The lowest energy per electron in the attractive Hubbard model on a chain with four-rings and four sites per cell

Spin-½ electrons move on an infinite one-dimensional lattice with sites A, B, C and D in each cell. Each cell's bonds, with the far end's cell offset in brackets, are of three types:
  α: A–B, A–D
  β: B–C, C–D
  γ: A–A(1)
Coordination numbers are 4 for A, and 2 for B, C and D.

  H = −Σ_bonds t T_ij + Σ_sites U d_i,

with T_ij = Σ_σ (c†_iσ c_jσ + h.c.), n_i = n_i↑ + n_i↓ and d_i = n_i↑ n_i↓. Here t = 1 and U = −4. What is the least x = x_c for which H + xN ≥ 0 at every electron number N? Then −x_c is the infimum of the energy per electron.

Bounds are rounded outwards (lower ones down, upper ones up), and Lanczos's values of Δ up; a tiny safety margin can shift even round values. Percentages come from the printed bounds.

A lower bound on x_c. A pair of energy Δ shows that x_c ≥ −Δ/2. At wave number k the one-electron levels solve ε⁴ + (2 cos k)ε³ − 4ε² − (4 cos k)ε = 0. Apply 4 c†_A↑ c†_A↓ + c†_B↑ c†_B↓ + c†_C↑ c†_C↓ + c†_D↑ c†_D↓, summed over the cells R with phase exp(ikR) at k = 0, to the empty lattice. Lanczos's recursion from this state has the diagonal elements −4, 0, −63/1588, ≈0.011738, ≈−0.048300 and squared couplings 244/19, 12704/1159, ≈7.8678, ≈9.6561. Numbers marked ≈ are rounded from exact fractions, which the later steps use. Two vectors give Δ = −2 − √(4 + 244/19) ≤ −6.1039, and further ones −6.6032, −6.7168 and −6.7546.
A larger basis has every configuration, up to translation, that H reaches in a few steps from a pair within one site. With 144 of them, the lowest Δ is about −6.768 at k = 0, −6.694 at π/6, −6.494 at π/3, −6.240 at π/2, −6.034 at 2π/3, −5.925 at 5π/6 and −5.894 at π. At k = 0 the proved bounds are:
steps | configurations | x_c is at least
1 | 14 | 3.0608
2 | 28 | 3.3042
3 | 50 | 3.3619
4 | 80 | 3.3790
6 | 144 | 3.3842
9 | 240 | 3.3844
Going on to 336 configurations adds nothing at this precision.
One electron at k = 0 has energy at most −2.9032, so x_c ≥ 2.9032, which is no better.

An upper bound. Spread the terms of one cell of H + xN over equivalent places in a cluster operator h, or in several (I, II, …). The whole is then a positive sum of symmetric copies of these, so if the empty state is lowest in each, it is an exact ground state. The table has the least x for which this was proved, with each type of term's total shared equally and with the shares optimized. In equal sharing, each of several clusters counts once for every symmetric copy that it has per cell. The equivalent sites are B ~ D. Sites are named by position, so B1 is site B of cell 1.
row | sites | bonds | equal weights | optimized | excess over 3.3844 | seconds
(a) | A0 B0; B0 C0; A0 A1 | 1α; 1β; 1γ | 5.124 | 3.907 | 15% | 0.1
(b) | A0 B0 C0; A0 B0 A1 | 1α 1β; 1α 1γ | 4.132 | 3.818 | 13% | 0.2
(c) | A0 B0 C0 A1 | 1α 1β 1γ | 3.955 | 3.799 | 12% | <0.1
(d) | A0 B0 C0 D0 A1 | 2α 2β 1γ | 3.901 | 3.761 | 11% | 0.1
(e) | A0 B0 C0 D0 A1 B1 | 3α 2β 1γ | 3.779 | 3.741 | 11% | 0.4
(f) | A0 A1 B1 C1 D1 A2 | 2α 2β 2γ | 4.275 | 3.587 | 6.0% | 0.3
(g) | A0 B0 C0 D0 A1 B1 D1 | 4α 2β 1γ | 3.740 | 3.719 | 9.9% | 0.9
(h) | A0 B0 A1 B1 C1 D1 A2 | 3α 2β 2γ | 4.023 | 3.573 | 5.6% | 1
(i) | A0 B0 C0 D0 A1 B1 C1 D1 | 4α 4β 1γ | 3.713 | 3.713 | 9.7% | 4

Row (a), with sites numbered from 1 as listed, has bonds α 12 in I, β 12 in II and γ 12 in III. At x = 3.91, take
  h on I = −2 T_12 + 0.222 d_1 − 8.777 d_2 + 0.591 n_1 + 6.792 n_2.
  h on II = −2 T_12 + 0.777 d_1 − 4 d_2 + 1.028 n_1 + 3.91 n_2.
  h on III = −T_12 − 4.222(d_1 + d_2)/2 + 3.319(n_1 + n_2)/2.
With 1, 2, … electrons the lowest levels are all positive: about 0.002, 0.004, 4.36, 6.21 on I; 0.004, 0.008, 3.58, 6.65 on II; 0.66, 0.002, 1.87, 2.42 on III. So x_c ≤ 3.91. The table's 3.907 has a separate certificate, not shown, with less rounded coefficients.

Row (b) has bonds α 12, β 23 in I and α 12, γ 13 in II. At x = 3.82, take
  h on I = −0.33 T_12 − 2 T_23 + 0.03 d_1 − 1.561 d_2 − 4 d_3 + 0.083 n_1 + 2.369 n_2 + 3.82 n_3.
  h on II = −1.67 T_12 − T_13 − 4.613 d_1 + 0.583 d_3 − 6.439 d_2 + 3.386 n_1 + 0.351 n_3 + 5.271 n_2.
The levels are all positive: about 0.0006, 0.001, 0.52, 0.72, 4.61, 7.01 on I; 0.0009, 0.002, 1.15, 2.34, 6.03, 7.55 on II. So x_c ≤ 3.82. The table's 3.818 has a separate certificate.

Row (d) has bonds α 12 14, β 23 34, γ 15. At x = 3.77, take
  h = −2(T_12 + T_14)/2 − 2(T_23 + T_34)/2 − T_15 − 3.867 d_1 − 0.133 d_5 − 8(d_2 + d_4)/2 − 4 d_3 + 3.048 n_1 + 0.722 n_5 + 7.54(n_2 + n_4)/2 + 3.77 n_3.
The levels are all positive: about 0.25, 0.01, 1.26, 2.01, 4.04, 5.15, 7.72, 8.93, 12.33, 14.16. So x_c ≤ 3.77. The table's 3.761 has a separate certificate.

Row (f) has bonds α 23 25, β 34 45, γ 12 26. At x = 3.59, take
  h = −2(T_23 + T_25)/2 − 2(T_34 + T_45)/2 − (T_12 + T_26)/2 − 0.742(d_1 + d_6)/2 − 3.258 d_2 − 8(d_3 + d_5)/2 − 4 d_4 + 0.909(n_1 + n_6)/2 + 2.681 n_2 + 7.18(n_3 + n_5)/2 + 3.59 n_4.
The levels are all positive: about 0.18, 0.003, 0.36, 0.50, 1.42, 1.74, 3.79, 4.41, 7.08, 7.82, 11.09, 12.72. So x_c ≤ 3.59. The table's 3.587 has a separate certificate.

Row (h) is best, and equal weights reach only 3.713. Result: 3.3844 ≤ x_c ≤ 3.573. So no larger complex can lie more than 0.1886 per electron below the best of the trial states. The upper bound comes from row (h), by a separate certificate that is not shown.